23 + 7 + 4 unequal charges on the sphere S² with the Gaussian core exp(−3r²)

34 classical particles lie on the unit sphere in ℝ³: 23 of kind A with charge q = 1, 7 of kind B with charge q = 2 and 4 of kind C with charge q = 6. A pair at chord distance r has the energy qq′ times exp(−3r²). Enclose the lowest total energy E₀.

Bounds are rounded outwards (lower ones down, upper ones up). Unless stated otherwise, gaps come from the printed bounds.

With t = x·y = 1 − r²/2, two unit charges have f(t) = exp(6t − 6). The zonal polynomials of S² are P₁ = t, P₂ = (3t² − 1)/2, P₃ = (5t³ − 3t)/2, P₄ = (35t⁴ − 30t² + 3)/8, … By the addition theorem, Σ_ij z_i z_j P_k(t_ij) ≥ 0 for any weights z.

First take z = q. Then any h = Σ c_k P_k ≤ f with c₁, c₂, … ≥ 0 gives E₀ ≥ [3721c₀ − 195h(1)]/2, as Σq = 61 and Σq² = 195. That is the Delsarte–Yudin problem for M = 3721/195 ≈ 19.082 equal particles. If their low multipoles vanished, a particle's partners would have Σ t^j = M⟨t^j⟩ − 1, with the uniform average ⟨t^j⟩, that is −1, 5.3607, −1, 2.8164, −1, 1.726, … The best h of degree m touches f at the nodes t of their Gauss or Radau rule, with weights w, and proves 97.5 Σ w f. The table uses the unrounded t and w.
m | t (w) | f(t) | lower bound
1 | −0.055 (18.08) | 0.001779 | 3.1
2 | −1 (4.47), 0.255 (13.61) | 6.144×10⁻⁶, 0.01147 | 15.2
3 | −0.608 (8.86), 0.475 (9.22) | 6.452×10⁻⁵, 0.04298 | 38.7
4 | −1 (1.93), −0.352 (8.97), 0.568 (7.19) | 6.144×10⁻⁶, 0.0003002, 0.07505 | 52.8
5 | −0.804 (4.63), −0.119 (7.65), 0.625 (5.8) | 1.994×10⁻⁵, 0.001217, 0.1052 | 60.4
6 | −1 (0.9), −0.670 (5.02), −0.026 (6.8), 0.641 (5.37) | 6.144×10⁻⁶, 4.444×10⁻⁵, 0.002122, 0.1157 | 61.9

A single h touches f at the same t for all pairs, whatever their charges. Instead give pairs of the kinds a and b their own h_ab = c_ab + Σ G_k[a, b] P_k ≤ f. If the matrices G_k are positive semidefinite, each multipole term T_k = ½ Σ_ij q_i q_j G_k[a_i, a_j] P_k(t_ij) is nonnegative, and E is a constant plus Σ_pairs qq′(f − h_ab) + Σ T_k. A certificate of degree 3, checked in interval arithmetic, is
h_AA = 0.0392 + 0.141 P₁ + 0.138 P₂ + 0.108 P₃
h_AB = 0.0393 + 0.129 P₁ + 0.126 P₂ + 0.091 P₃
h_AC = 0.0351 + 0.097 P₁ + 0.092 P₂ + 0.054 P₃
h_BB = 0.0386 + 0.12 P₁ + 0.117 P₂ + 0.079 P₃
h_BC = 0.0336 + 0.09 P₁ + 0.085 P₂ + 0.047 P₃
h_CC = 0.0276 + 0.068 P₁ + 0.062 P₂ + 0.028 P₃
The G_k pass an exact positivity test, with determinants 1.3×10⁻⁷, 4.2×10⁻⁸, 8.0×10⁻⁹. The constant is qq′c_ab for each pair, less ½q² Σ_k G_k[a, a] for each particle:
E₀ ≥ 253 × 0.0392 + 322 × 0.0393 + 552 × 0.0351 + 84 × 0.0386 + 336 × 0.0336 + 216 × 0.0276 − 11.5 × 0.387 − 14 × 0.316 − 72 × 0.158 = 42.1905.

Semidefinite programs give the best certificates. The middle columns are the dual optimum's nearest shell with at least 0.05 partners, as t (partners), and are uncertified.
degree | A around A | A around B | A around C | B around B | B around C | C around C | lower bound | seconds
1 | 0.006 (22) | −0.011 (23) | −0.062 (23) | −0.028 (6) | −0.079 (7) | −0.13 (3) | 3.2 | 0.1
2 | 0.34 (17.33) | 0.316 (17.04) | 0.244 (16.3) | 0.293 (5.1) | 0.221 (4.91) | 0.15 (2.73) | 16.3 | 0.2
3 | 0.583 (12.13) | 0.553 (12.76) | 0.452 (9.19) | 0.525 (2.43) | 0.426 (3.62) | 0.336 (2.35) | 42.6 | 0.2
6 | 0.816 (7.27) | 0.766 (3.93) | 0.542 (5.57) | 0.728 (3.22) | 0.535 (1.62) | 0.429 (2.6) | 71.63 | 0.4
10 | 0.885 (4.58) | 0.787 (1.93) | 0.554 (1.87) | 0.779 (2.44) | 0.557 (2.68) | 0.46 (2.61) | 73.820 | 0.9
16 | 1 (0.27) | 0.786 (1.86) | 0.553 (1.76) | 0.783 (2.38) | 0.556 (2.74) | 0.461 (2.61) | 73.828 | 1.5
24 | 1 (0.26) | 0.786 (1.96) | 0.553 (1.74) | 0.783 (2.32) | 0.556 (2.75) | 0.461 (2.61) | 73.828 | 2.7

The best of 800 numerical descents (point group C1) has its nearest pairs in these ranges (up to four in a row).
pairs | t (partners) | energy of all such pairs
A around A | 0.97 to −0.2 (18.52), −0.29 to −0.49 (2.26), −0.59 to −0.63 (0.35), −0.69 to −0.87 (0.87) | 32.160
A around B | 0.86 to 0.61 (4), 0.54 to 0.53 (0.29), 0.47 to 0.07 (6.14), 0.01 to −0.99 (12.57) | 15.467
A around C | 0.59 to 0.57 (1.5), 0.21 to 0.2 (1), 0.14 to −0.19 (6.5), −0.4 to −1 (14) | 3.590
B around B | 0.79 to 0.74 (1.43), 0.34 to 0.3 (0.86), 0.2 (0.57), −0.22 to −0.24 (0.57) | 5.197
B around C | 0.6 to 0.56 (2.75), 0.02 (0.5), −0.08 (0.5), −0.26 (1) | 11.058
C around C | 0.45 to 0.44 (2.5), −0.44 (0.5) | 6.561
So 73.828 ≤ E₀ ≤ 74.033. Relative to the correlation energy (the 72.88 saved over random positions), the gap is 17% with a single h of degree 6, and with matrices 97% at degree 1, 79% at 2, 43% at 3, 3.3% at 6, 0.29% at 10, 0.28% at 16 and 0.28% at 24.

From unrounded values, the last gap comes from f − h on BC pairs (22%), f − h on AC pairs (16%), T₃ (16%), T₉ (14%) and other terms, each no larger (32% in all). In the degree-24 certificate, the top eigenvectors of G₁, G₂, …, times the charges, weight a C 4.49, 4.19, 3.67, 2.76, 1.41, −0.35, −2.06, −2.58 times as much as an A, against the charge ratio 6.